An angle-dependent inverse-square term in two dimensions

(a) In polar coordinates in two dimensions, let K = −∇² − 1/r + V(θ)/r² with V = 2 + cos θ + (1/5) cos 2θ + (1/5) cos 3θ (ħ²/2m = 1). Decide whether K is bounded below, and if so enclose its lowest energy E₀.
(b) As in (a), with V = 2 + cos θ + cos 2θ + (1/5) cos 3θ.

Bounds are rounded outwards (lower ones down, upper ones up). Gaps and percentages come from the rounded numbers as printed.

(a) Let Λ be the lowest level of the angular operator H = −d²/dθ² + V. The radial problem has Λ/r², so by Hardy's inequality K is bounded below if Λ > 0, and not if Λ < 0. The ground state of H has no node, so work among states even in θ. With c = cos θ ∈ [−1, 1], V = 4c³/5 + 2c²/5 + 2c/5 + 9/5.

For real W(θ), integrating ‖ψ′ + Wψ‖² by parts gives H = A†A + U, with A = d/dθ + W and U = V + W′ − W². As A†A ≥ 0, Λ ≥ inf U, and a number lies under U if the difference can be written with no negative term. With W = (kc² + bc + a) sin θ, U = k²c⁶ + 2bkc⁵ + (2ak + b² − k²)c⁴ + (2ab − 2bk + 3k + 4/5)c³ + (a² − 2ak − b² + 2b + 2/5)c² + (−2ab + a − 2k + 2/5)c − a² − b + 9/5, and inf U is largest near a = −0.638, b = −0.246 and k = −0.242. For W = (−6c²/25 − 13c/50 − 16/25) sin θ,
  W′ = −18c³/25 − 13c²/25 − 4c/25 + 13/50 and W² = −36c⁶/625 − 78c⁵/625 − 793c⁴/2500 − 26c³/125 − 87c²/2500 + 208c/625 + 256/625
  U = 36c⁶/625 + 78c⁵/625 + 793c⁴/2500 + 36c³/125 − 213c²/2500 − 58c/625 + 2063/1250
  U − 323/200 = (36/625)c⁴(c + 13/12)² + (156/625)(c² + 15c/26 − 1/3)² + (c + 1)(33/6500 − 61c/32500) + 101/39000 ≥ 0
so Λ ≥ 323/200 = 1.615.

Take ψ = 1 − 3c/4 + c²/8, so that ψ′ = (3/4 − c/4) sin θ. Averaging over the normalized measure, ⟨cⁿ⁺²⟩/⟨cⁿ⟩ = (n + 1)/(n + 2) and odd moments vanish, so ⟨c²⟩ = 1/2, ⟨c⁴⟩ = 3/8 and ⟨c⁶⟩ = 5/16. Then
  norm = ⟨c⁴/64 − 3c³/16 + 13c²/16 − 3c/2 + 1⟩ = 3/512 + 13/32 + 1 = 723/512
  kinetic = ⟨−c⁴/16 + 3c³/8 − c²/2 − 3c/8 + 9/16⟩ = −3/128 − 1/4 + 9/16 = 37/128
  potential = ⟨c⁷/80 − 23c⁶/160 + 93c⁵/160 − 59c⁴/64 + 3c³/16 + 101c²/80 − 23c/10 + 9/5⟩ = −23/512 − 177/512 + 101/160 + 9/5 = 653/320
and Λ ≤ (37/128 + 653/320)/(723/512) = 1988/1205 < 1.64980.

So K is bounded below. Its Friedrichs extension has E₀ = −1/(1 + 2√Λ)², which increases with Λ: E₀ ≥ −1/(1 + 2√(323/200))² > −0.07973 and E₀ ≤ −1/(1 + 2√(1988/1205))² < −0.07851.

So −0.07973 ≤ E₀ ≤ −0.07851, a gap of 1.6% of the binding energy. Numerically (uncertified) E₀ ≈ −0.078556. On the same scale the lower bound misses it by 1.5%, and the upper by 0.059%.

(b) With c = cos θ ∈ [−1, 1], V = 4c³/5 + 2c² + 2c/5 + 1.

With W = (kc² + bc + a) sin θ, U = k²c⁶ + 2bkc⁵ + (2ak + b² − k²)c⁴ + (2ab − 2bk + 3k + 4/5)c³ + (a² − 2ak − b² + 2b + 2)c² + (−2ab + a − 2k + 2/5)c − a² − b + 1, and inf U is largest near a = −0.381, b = −0.794 and k = −0.253. For W = (−6c²/25 − 19c/25 − 9/25) sin θ,
  W′ = −18c³/25 − 38c²/25 + 3c/25 + 19/25 and W² = −36c⁶/625 − 228c⁵/625 − 433c⁴/625 − 114c³/625 + 388c²/625 + 342c/625 + 81/625
  U = 36c⁶/625 + 228c⁵/625 + 433c⁴/625 + 164c³/625 − 88c²/625 − 17c/625 + 1019/625
  U − 8/5 = (c + 2/3)²[(36/625)(c² + 5c/2 − 5/6)² + (12/625)(c − 1/12)² + 338/21875] + (529/262500)(c + 116/69)² ≥ 0
so Λ ≥ 8/5 = 1.6.

Take ψ = 1 − 2c/5 − 3c²/10, so that ψ′ = (3c/5 + 2/5) sin θ. Averaging over the normalized measure, ⟨cⁿ⁺²⟩/⟨cⁿ⟩ = (n + 1)/(n + 2) and odd moments vanish, so ⟨c²⟩ = 1/2, ⟨c⁴⟩ = 3/8 and ⟨c⁶⟩ = 5/16. Then
  norm = ⟨9c⁴/100 + 6c³/25 − 11c²/25 − 4c/5 + 1⟩ = 27/800 − 11/50 + 1 = 651/800
  kinetic = ⟨−9c⁴/25 − 12c³/25 + c²/5 + 12c/25 + 4/25⟩ = −27/200 + 1/10 + 4/25 = 1/8
  potential = ⟨9c⁷/125 + 93c⁶/250 + 41c⁵/250 − 667c⁴/500 − 92c³/125 + 31c²/25 − 2c/5 + 1⟩ = 93/800 − 2001/4000 + 31/50 + 1 = 309/250
and Λ ≤ (1/8 + 309/250)/(651/800) = 5444/3255 < 1.67251.

So K is bounded below. Its Friedrichs extension has E₀ = −1/(1 + 2√Λ)², which increases with Λ: E₀ ≥ −1/(1 + 2√(8/5))² = −1/(1 + 4√10/5)² > −0.08026 and E₀ ≤ −1/(1 + 2√(5444/3255))² < −0.07774.

So −0.08026 ≤ E₀ ≤ −0.07774, a gap of 3.2% of the binding energy. Numerically (uncertified) E₀ ≈ −0.077804. On the same scale the lower bound misses it by 3.2%, and the upper by 0.082%.